Building the Kantorovich potential of four electrons on 11 sites of a triangular lattice

A finite lattice model has four electrons, at most one per site. Along two unit vectors at 60°, the sites are A (3,0), B (5,0), C (3,1), D (5,1), E (2,2), F (3,2), G (4,2), H (1,3), J (2,3), K (3,3), L (0,4):

    A   B
     C   D
    E F G
   H J K
  L

The softened Coulomb pair energy 300/√(r² + 4) is rounded to w = 134, 113, 106, 90, 83, 75, 73, 63, 60 at squared distances r² = 1, 3, 4, 7, 9, 12, 13, 19, 21. The mean occupations are ρ = A 0.25, B 0.55, C 0.3, D 0.95, E 0.25, F 0.35, G 0.5, H 0.15, J 0.25, K 0.3, L 0.15. A plan is a mixture of configurations (lists of occupied sites) with these means, and V is the least mean repulsion of any plan. No quantum state with these occupations has less.

The pair energies are
    B   C   D   E   F   G   H   J   K   L
A 106 134  90 113 106  90  90  90  83  73
B     113 134  90 106 113  73  83  90  60
C         106 134 134 113 106 113 106  83
D              90 113 134  75  90 106  63
E                 134 106 134 134 113 106
F                     134 113 134 134  90
G                          90 113 134  75
H                             134 106 134
J                                 134 113
K                                      90

Given any potential u on the sites, call a configuration's repulsion minus its sum of u its net energy. If c is the lowest of the 330 net energies, averaging gives V ≥ c + Σ u_i ρ_i. Start from the Fermi–Amaldi potential, 3/4 of Σ_{j≠i} w_ij ρ_j, rounded: u = A 275, B 279, C 316, D 249, E 305, F 328, G 309, H 277, J 301, K 306, L 230. The lowest are ABHK, BCKL, with c = 548 − 275 − 279 − 277 − 306 = −589, so V ≥ −589 + 1142.2 = 553.2.

If every lowest configuration has at most k electrons in a set S, but ρ(S) > k, raising u on S by δ gains δ(ρ(S) − k), until a fuller configuration ties. Each step scans many sets for an S with a large gain. It lists the configurations that are lowest, then one that ties with them soonest and its present net energy.
1. S = BD has ρ = 1.5 but gets 1 from ABHK, BCKL. BDHK has 2 there, at 584 − 279 − 249 − 277 − 306 = −527, so δ = 62. Now u = (275, 341, 316, 311, 305, 328, 309, 277, 301, 306, 230), c = −651, V ≥ 584.2.
2. S = ACDFGK has ρ = 2.65 but gets 2 from ABHK, BCKL, BDHK. ABFK has 3 there, at 625 − 275 − 341 − 328 − 306 = −625, so δ = 26. Now u = (301, 341, 342, 337, 305, 354, 335, 277, 301, 332, 230), c = −703, V ≥ 601.1.
3. S = DGJ has ρ = 1.7 but gets at most 1 from ABFK, ABHK, BCKL, BDHK. ABDJ has 2 there, at 593 − 301 − 341 − 337 − 301 = −687, so δ = 16. Now u = (301, 341, 342, 353, 305, 354, 351, 277, 317, 332, 230), c = −719, V ≥ 612.3.
4. S = CEFG has ρ = 1.4 but gets none from ABDJ, BDHK. ABGJ has 1 there, at 595 − 301 − 341 − 351 − 317 = −715, so δ = 4. Now u = (301, 341, 346, 353, 309, 358, 355, 277, 317, 332, 230), c = −719, V ≥ 617.9.
5. S = CDEFG has ρ = 2.35 but gets at most 2 from ABDJ, ABGJ, ADGJ, BDHK. CDGL has 3 there, at 574 − 346 − 353 − 355 − 230 = −710, so δ = 9. Now u = (301, 341, 355, 362, 318, 367, 364, 277, 317, 332, 230), c = −737, V ≥ 621.05.
6. S = EFGK has ρ = 1.4 but gets 1 from ADGJ, CDGL. ADFK has 2 there, at 632 − 301 − 362 − 367 − 332 = −730, so δ = 7. Now u = (301, 341, 355, 362, 325, 374, 371, 277, 317, 339, 230), c = −744, V ≥ 623.85.
7. S = BFG has ρ = 1.4 but gets 1 from ADFK, ADGJ, BDEK, CDGL. ADFG has 2 there, at 667 − 301 − 362 − 374 − 371 = −741, so δ = 3. Now u = (301, 344, 355, 362, 325, 377, 374, 277, 317, 339, 230), c = −747, V ≥ 625.05.
8. S = CEFJ has ρ = 1.15 but gets 1 from ADFG, ADFK, ADGJ, BDEK, BDFL, BFGL, CDGL. BCGJ has 2 there, at 648 − 344 − 355 − 374 − 317 = −742, so δ = 5. Now u = (301, 344, 360, 362, 330, 382, 374, 277, 322, 339, 230), c = −752, V ≥ 625.8.
9. S = CDEFHJ has ρ = 2.25 but gets at most 2 from ADFG, ADFK, ADGJ, BCGJ, BDEK, BDFL, BFGL, CDGL. BDEF has 3 there, at 667 − 344 − 362 − 330 − 382 = −751, so δ = 1. Now u = (301, 344, 361, 363, 331, 383, 374, 278, 323, 339, 230), c = −754, V ≥ 626.05.
10. S = ABCD has ρ = 2.05 but gets 2 from ADFG, ADFK, ADGJ, BCGJ, BDEF, BDEK, BDFH, BDFL, CDGL. BCDJ has 3 there, at 639 − 344 − 361 − 363 − 323 = −752, so δ = 2. Now u = (303, 346, 363, 365, 331, 383, 374, 278, 323, 339, 230), c = −758, V ≥ 626.15.
11. S = CDEFGHJK has ρ = 3.05 but gets at most 3 from ADFG, ADFK, ADGJ, BCDJ, BCDK, BCGJ, BDEF, BDEK, BDFH, BDFL, CDGL. CDGH has 4 there, at 624 − 363 − 365 − 374 − 278 = −756, so δ = 2. Now u = (303, 346, 365, 367, 333, 385, 376, 280, 325, 341, 230), c = −764, V ≥ 626.25.
12. S = BDFGJKL has ρ = 3.05 but gets at most 3 from ADFG, ADFK, ADGJ, BCDJ, BCDK, BCGJ, BDEF, BDEK, BDFH, CDGH, CDGJ, CDGL. BDFJ has 4 there, at 660 − 346 − 367 − 385 − 325 = −763, so δ = 1. Now u = (303, 347, 365, 368, 333, 386, 377, 280, 326, 342, 231), c = −767, V ≥ 626.3.

The lowest configurations can now be mixed into ρ, and such a plan attains the bound:
probability | configuration | repulsion | sum of u
0.25 | BDEK | 134 + 90 + 90 + 90 + 106 + 113 = 623 | 1390
0.15 | ADFG | 90 + 106 + 90 + 113 + 134 + 134 = 667 | 1434
0.15 | BDFH | 134 + 106 + 73 + 113 + 75 + 113 = 614 | 1381
0.15 | CDGL | 106 + 113 + 83 + 134 + 63 + 75 = 574 | 1341
0.1 | ADGJ | 90 + 90 + 90 + 134 + 90 + 113 = 607 | 1374
0.05 | BCDK | 113 + 134 + 90 + 106 + 106 + 106 = 655 | 1422
0.05 | BCGJ | 113 + 113 + 83 + 113 + 113 + 113 = 648 | 1415
0.05 | BDFJ | 134 + 106 + 83 + 113 + 90 + 134 = 660 | 1427
0.05 | CDGJ | 106 + 113 + 113 + 134 + 90 + 113 = 669 | 1436
Hence V = 0.25·623 + 0.15·667 + 0.15·614 + 0.15·574 + 0.1·607 + 0.05·655 + 0.05·648 + 0.05·660 + 0.05·669 = 626.3, which is 135.12 below the mean field, Σ_{i<j} w_ij ρ_i ρ_j ≈ 761.42. Relative to that 135.12, the gap was 54% initially, 10% after step 3, 1.8% after step 6, 0.19% after step 9 and 0.037% after step 11.

A state with this density exceeds V by its mean net energy above c. The next configurations are BDFL (1 above), CDGH (1 above), BCGL (4 above), BFGL (4 above), BCFG (5 above) and BCGK (5 above), which ties with two others. So any state with this density, quantum or classical, whose repulsion is at most 626.4 has at least 90% of its probability on the twelve lowest ones.